Ground-state bootstrap of coupled anharmonic modes

On the whole of ℝ³, with ħ = 1, H = ½(p_x² + p_y² + p_z²) + V and
  V = −0.5x² + 0.5x⁴ + 0.5y² + y⁴ + 0.5z² + z⁴ + 0.1x²z − xy² − 0.25xyz² − 0.25y²z².
Bound the ground energy E₀ on both sides.

Bounds, including derived ones, are rounded outwards (lower ones down, upper ones up). Widths, growth factors and percentages come from the printed numbers, and keep two significant digits.

The partial derivatives of V are
  V_x = 2x³ − 0.25yz² + 0.2xz − y² − x
  V_y = −0.25xz² + 4y³ − 0.5yz² − 2xy + y
  V_z = −0.5xyz − 0.5y²z + 4z³ + 0.1x² + z
Stationarity, ⟨[H, O]⟩ = 0, gives
  O = xp_x: ⟨p_x²⟩ = 2⟨x⁴⟩ − 0.25⟨xyz²⟩ + 0.2⟨x²z⟩ − ⟨xy²⟩ − ⟨x²⟩
  O = yp_y: ⟨p_y²⟩ = −0.25⟨xyz²⟩ + 4⟨y⁴⟩ − 0.5⟨y²z²⟩ − 2⟨xy²⟩ + ⟨y²⟩
  O = zp_z: ⟨p_z²⟩ = −0.5⟨xyz²⟩ − 0.5⟨y²z²⟩ + 4⟨z⁴⟩ + 0.1⟨x²z⟩ + ⟨z²⟩
  O = p_x: 2⟨x³⟩ − 0.25⟨yz²⟩ + 0.2⟨xz⟩ − ⟨y²⟩ − ⟨x⟩ = 0
  O = p_y: −0.25⟨xz²⟩ + 4⟨y³⟩ − 0.5⟨yz²⟩ − 2⟨xy⟩ + ⟨y⟩ = 0
So E₀ = ⟨ε⟩, with ε = 1.5x⁴ − 0.75xyz² + 3y⁴ − 0.75y²z² + 3z⁴ + 0.25x²z − 2.5xy² − x² + y² + z².

Every state has ⟨O†O⟩ ≥ 0, and the ground state also has ⟨O†[H, O]⟩ ≥ 0, as O cannot lower its energy. For O = ∂_x + W, with a polynomial W, these are ⟨P⟩ ≥ 0 and ⟨N⟩ ≥ 0, where
  P = xV_x + W² − W_x, N = ½V_xx − 2WV_x + 0.5|∇W|², and likewise in the other variables.

From below:
  O = ∂_x + 0.2 + 0.6x + 0.3x² − 1.3y²: P₁ = 2.09x⁴ − 0.78x²y² − 0.25xyz² + 1.69y⁴ + 0.36x³ + 0.2x²z − 2.56xy² − 0.52x² − 0.52y² − 0.36x − 0.56
  O = ∂_y + 1.4y − 0.1xy: P₂ = 0.01x²y² − 0.25xyz² + 4y⁴ − 0.5y²z² − 2.28xy² + 2.96y² + 0.1x − 1.4
  O = ∂_z + 1.5z + 0.1x²: P₃ = 0.01x⁴ − 0.5xyz² − 0.5y²z² + 4z⁴ + 0.4x²z + 3.25z² − 1.5
  ε − 0.5P₁ − 0.5P₂ − 0.5P₃ = 0.45x⁴ + 0.385x²y² − 0.25xyz² + 0.155y⁴ − 0.25y²z² + z⁴ − 0.18x³ − 0.05x²z − 0.08xy² − 0.74x² − 0.22y² − 0.625z² + 0.13x + 1.73
This equals 1.2 + vᵀGv, where the positive pivots of G's Gaussian elimination show that it is a sum of squares:
  v = (z², yz, y², xz, x², x, 1), G = [1, 0, −0.22, 0, −0.06, 0, −0.3125; 0, 0.19, 0, −0.125, 0, 0, 0; −0.22, 0, 0.155, 0, 0.1925, −0.04, −0.11; 0, −0.125, 0, 0.12, 0, −0.025, 0; −0.06, 0, 0.1925, 0, 0.45, −0.09, −0.4; 0, 0, −0.04, −0.025, −0.09, 0.06, 0.065; −0.3125, 0, −0.11, 0, −0.4, 0.065, 0.53], pivots ≈ 1.0, 0.19, 0.11, 0.038, 0.14, 0.025, 0.019
Hence E₀ ≥ 1.2.

From above:
  O = ∂_x + 2.5x + 0.1y: N₄ = −10x⁴ − 0.4x³y + 1.25xyz² + 0.05y²z² − x²z + 5xy² − 0.04xyz + 0.2y³ + 8x² + 0.2xy + 0.1z + 2.63
  O = ∂_y + 0.1x + 2.8y: N₅ = 0.05x²z² − 0.8xy³ + 1.5xyz² − 22.4y⁴ + 2.8y²z² + 0.4x²y + 11.2xy² − 0.2xy + 0.4y² − 0.25z² − x + 4.425
  O = ∂_z + 2.6z: N₆ = 2.6xyz² + 2.6y²z² − 20.8z⁴ − 0.52x²z − 0.25xy − 0.25y² + 0.8z² + 3.88
  −ε − 0.17N₄ − 0.19N₅ − 0.21N₆ + 0.01V_y = 0.2x⁴ + 0.068x³y − 0.0095x²z² + 0.152xy³ − 0.2935xyz² + 1.256y⁴ − 0.3365y²z² + 1.368z⁴ − 0.076x²y + 0.0292x²z − 0.478xy² + 0.0068xyz − 0.0025xz² + 0.006y³ − 0.005yz² − 0.36x² + 0.0365xy − 1.0235y² − 1.1205z² + 0.19x + 0.01y − 0.017z − 2.10265
This equals −2.9 + vᵀGv:
  v = (z², y², xy, x², z, y, x, 1), G = [1.368, −0.16825, −0.14675, −0.00475, 0, −0.0025, −0.00125, −0.568; −0.16825, 1.256, 0.076, −0.028, 0, 0.003, −0.205, −0.531; −0.14675, 0.076, 0.056, 0.034, 0.0034, −0.034, −0.021, 0.0068; −0.00475, −0.028, 0.034, 0.2, 0.0146, −0.017, 0, −0.203; 0, 0, 0.0034, 0.0146, 0.0155, 0, 0, −0.0085; −0.0025, 0.003, −0.034, −0.017, 0, 0.0385, 0.01145, 0.005; −0.00125, −0.205, −0.021, 0, 0, 0.01145, 0.046, 0.095; −0.568, −0.531, 0.0068, −0.203, −0.0085, 0.005, 0.095, 0.79735], pivots ≈ 1.4, 1.2, 0.038, 0.17, 0.014, 0.0053, 0.0081, 0.015
Hence E₀ ≤ 2.9.

Give weight 1 to x, y and z and weight 2 to each momentum. Both conditions, for all O up to a total weight, and stationarity, for products of two such O, form a semidefinite program in the moments. Its least and greatest ⟨H⟩ bound E₀, and its duals are checked exactly. The width between the bounds is relative to the zero-point energy, E₀ − min V ≈ 2.02.

constraints | free moments | lower | upper | width | seconds
⟨V⟩ with position moments only | 34 | −0.1412 | none | — | 0.02
weight 2, without ⟨O†[H, O]⟩ ≥ 0 | 28 | 1.32 | none | — | 0.04
weight 2 (13 operators) | 46 | 1.32 | 2.80 | 0.73 | 0.07
weight 3 (32 operators) | 134 | 1.868 | 1.973 | 0.052 | 1
weight 4 (71 operators) | 263 | 1.878914 | 1.8817 | 0.0014 | 24

Trial states give E₀ ≤ 1.891 (Hartree product) and E₀ ≤ 1.879001 (24 oscillator states a variable). The bootstrap's upper bound passes the first at weight 4.

With constraints left out at weight 3, each bound's distance from the opposite end of the best interval, [1.878914, 1.879001], grows by the factor in brackets:

restriction | lower | upper
momenta appear in no product | 1.858 (×1.9) | 2.76 (×9.4)
no O above weight 2 mixes three variables | 1.867 (×1.1) | 1.973 (×1.0)
⟨O†O⟩ only without momenta | 0.28 (×150) | 2.71 (×8.8)
⟨O†[H, O]⟩ ≥ 0 only to weight 2, stationarity kept | 1.32 (×51) | 2.80 (×9.8)
⟨O†O⟩ only to weight 2 | 1.32 (×51) | 2.79 (×9.7)

The same constraints bound other means. The further columns are uncertified.

mean of | certified at weight 3 | a loose optimum at weight 2, without ⟨O†[H, O]⟩ ≥ 0 | Hartree product state
x | [0.17, 0.30] | 0.11 | 0.22
y | [−0.010, 0.026] | 0.013 | 0.0043
z | [−0.023, −0.005] | −0.015 | −0.013
x² | [0.455, 0.541] | 0.74 | 0.48
y² | [0.266, 0.293] | 0.35 | 0.27
z² | [0.253, 0.265] | 0.34 | 0.26
xy | [−0.012, 0.029] | 0.028 | 0.00095
yz | [−0.008, 0.007] | −0.00049 | 0 within 10⁻⁴
xz | [−0.017, 0.007] | −0.0064 | −0.0029

The covariance of x and y is in [−0.020, 0.032], which leaves its sign open. A Gaussian with variances 0.4, 0.26 and 0.25, centred at (0.18, 0, −0.01), gives E₀ ≤ 1.9385, above the best upper bound by 2.9% of the zero-point energy. The harmonic approximation min V + ½Σω, with min V ≈ −0.141 and ω ≈ 0.84, 0.97, 1.70, gives 1.614, which is provably too low.